A one-dimensional cluster ABCD with contact forces

The real line holds one particle A of mass 1, one particle B of mass 4, one particle C of mass 1 and one particle D of mass 5. H = Σpᵢ²/2mᵢ + Σgᵢⱼδ(xᵢ − xⱼ) over six pairs (ħ = 1), where g(AB) = 0, g(AC) = −4, g(AD) = 0, g(BC) = 2, g(BD) = −3 and g(CD) = −2. Is ABCD stable, and where is the bottom E of its spectrum?

Decimal bounds, including those on the margin of stability, are rounded outwards (lower ones down, upper ones up). Percentages come from the printed bounds.

A pair of reduced mass μ has the cusp exp(−κ|x|), with κ = −μg: κ(AB) = 0 × 4/5 = 0, κ(AC) = 4 × 1/2 = 2, κ(AD) = 0 × 5/6 = 0, κ(BC) = −2 × 4/5 = −8/5, κ(BD) = 3 × 20/9 = 20/3 and κ(CD) = 2 × 5/6 = 5/3. So AC is bound at −½ × 2 × 4 = −4, BD is bound at −½ × 20/3 × 3 = −10 and CD is bound at −½ × 5/3 × 2 = −5/3.

Hall–Post: the internal kinetic energy is the sum of the pairs' relative ones with weights (mᵢ + mⱼ)/11, and each weight divides that pair's energy. Dropping the BC repulsion leaves E ≥ −4/(2/11) − 10/(9/11) − (5/3)/(6/11) = −671/18 ≥ −37.2778.

Barta: E is at least the least Hψ/ψ of any positive ψ. The product ψ of the six cusps cancels every δ, and decays in each gap at the rate a = Σκ of the pairs spanning it. With vᵢ = −∂ᵢ ln ψ/mᵢ, the twelve orderings up to reflection have
ordering | a | v | Hψ/ψ = −Σ½mv² | probability, rounded to sum to 1
ABCD | 2, 106/15, 25/3 | −2, −19/15, −19/15, 5/3 | −583/45 | 0.0018
ABDC | 2, 106/15, 31/15 | −2, −19/15, 1, 31/15 | −443/45 | 0.0072
ACBD | 2, 1/15, 25/3 | −2, 29/15, −31/15, 5/3 | −871/45 | 0.1881
ACDB | 2, 1/15, 76/15 | −2, 29/15, −1, 19/15 | −431/45 | 0.3094
ADBC | 2, 31/3, 31/15 | −2, −5/3, 31/15, 31/15 | −883/45 | 0.0049
ADCB | 2, 31/3, 76/15 | −2, −5/3, 79/15, 19/15 | −1171/45 | 0.0020
BACD | 76/15, 106/15, 25/3 | −19/15, −2, −19/15, 5/3 | −583/45 | 0.0007
BADC | 76/15, 106/15, 31/15 | −19/15, −2, 1, 31/15 | −443/45 | 0.0028
BCAD | 76/15, 31/3, 25/3 | −19/15, −79/15, 2, 5/3 | −1171/45 | 0.0005
BDAC | 76/15, 1/15, 31/15 | −19/15, 1, −2, 31/15 | −443/45 | 0.2994
CABD | 31/15, 1/15, 25/3 | −31/15, 2, −31/15, 5/3 | −883/45 | 0.1820
CBAD | 31/15, 31/3, 25/3 | −31/15, −31/15, 2, 5/3 | −883/45 | 0.0012
The least value, in ADCB and BCAD, proves E ≥ −1171/45 ≥ −26.0223. The probabilities go as 1/Πa, and averaging with their unrounded values gives E ≤ −20359/1515 ≤ −13.4382.

The v need not be a gradient. Squaring ∂ᵢ + mᵢvᵢ proves E ≥ −max Σ½mv² whenever the separation speeds of two neighbours, before and after their exchange, add up to at least −2g: 0 for AB, 8 for AC, 0 for AD, −4 for BC, 6 for BD and 4 for CD. The optimum rounds to this, with v reversed and negated in mirror images.
ordering | v | Σ½mv²
ABCD | −2.87, −1.02, −1.47, 1.69 | 14.41995
ABDC | −2.32, −1.6, 1.31, 2.15 | 14.4127
ACBD | −2.18, 1.9, −1.65, 1.38 | 14.3872
ACDB | −2.86, 0.74, −1.08, 1.89 | 14.4238
ADBC | −1.68, −1.43, 1.66, 2.17 | 14.3891
ADCB | −0.51, −1.05, 4.77, 0.26 | 14.39795
BACD | −1.22, −3.07, −0.2, 1.64 | 14.43325
BADC | −1.49, −2.21, 1, 3.16 | 14.37505
BCAD | −0.55, −4.47, 0.66, 1.2 | 14.41325
BDAC | −1.67, 1.25, −1.96, 2.44 | 14.38165
CABD | −2.12, 1.8, −1.68, 1.4 | 14.412
CBAD | −1.71, −1.79, 1.69, 1.44 | 14.4823
In BDAC, for instance, BD has 2.92 + 3.08 = 6 with DBAC, DA has −3.21 + 3.21 = 0 with BADC and AC has 4.4 + 3.6 = 8 with BDCA. Hence E ≥ −14.4823.

For an upper bound, let the rate in a gap depend freely on the two groups that it separates: a = 2.1 for A–BCD, 6.6 for B–ACD, 2.1 for C–ABD, 7 for D–ABC, 7.8 for AB–CD, 0.28 for AC–BD and 9.7 for AD–BC.
ordering | probability | v | Σ½mv² | contacts Σga
ABCD | 0.0080 | −2.1, −1.425, 0.8, 1.4 | 11.49 | 15.6 − 14 = 1.6
ABDC | 0.0266 | −2.1, −1.425, 1.14, 2.1 | 11.72 | −23.4 − 4.2 = −27.6
ACBD | 0.2227 | −2.1, 1.82, −1.68, 1.4 | 14.41 | −8.4 + 0.56 − 21 = −28.84
ACDB | 0.2362 | −2.1, 1.82, −1.264, 1.65 | 13.30 | −8.4 − 0.56 − 19.8 = −28.76
ADBC | 0.0214 | −2.1, −1.52, 1.9, 2.1 | 17.41 | −29.1 + 4.2 = −24.9
ADCB | 0.0068 | −2.1, −1.52, 3.1, 1.65 | 18.23 | −19.4 + 13.2 = −6.2
BACD | 0.0025 | −1.65, −1.2, 0.8, 1.4 | 11.39 | −31.2 − 14 = −45.2
BADC | 0.0085 | −1.65, −1.2, 1.14, 2.1 | 11.62 | −4.2
BCAD | 0.0020 | −1.65, −3.1, 2.7, 1.4 | 18.80 | 13.2 − 38.8 = −25.6
BDAC | 0.2362 | −1.65, 1.264, −1.82, 2.1 | 13.30 | −19.8 − 8.4 = −28.2
CABD | 0.2227 | −2.1, 1.82, −1.68, 1.4 | 14.41 | −8.4 − 21 = −29.4
CBAD | 0.0064 | −2.1, −1.9, 2.7, 1.4 | 17.97 | 4.2
The unrounded entries give E ≤ −14.0134, and sums of 3, 8 and 24 such functions give −14.0553, −14.0765 and −14.0914 (1.0 s).

Against E ≤ −14.0914, relative gaps are 165% for Hall–Post, 85% for Barta and 2.2% for the unrounded v, whose bound is −14.4009 (30 ms). Dropping the BC repulsion lowers that to −16.440. Uncertified, the optimum's multipliers (and the trial state) give probability 0.188 (0.222) to ACDB, 0.221 (0.217) to BDAC and 0.205 (0.209) to ACBD, the trial state's three likeliest orderings, while ⟨δ⟩ is 0.34 (0.43) for AB, 2.05 (2.00) for AC, 0.39 (0.46) for AD, 0.29 (0.39) for BC, 6.37 (6.61) for BD and 1.02 (0.56) for CD.

The same bound on the fragments gives thresholds of −14 for AC + BD, at least −10.1613 for A + BCD, at least −10.0001 for C + ABD, at least −6.3188 for B + ACD, at least −4.0001 for D + ABC, −5/3 for AB + CD and 0 for AD + BC. So ABCD is stable, by at least 0.0914 and at most 0.4009, against AC + BD.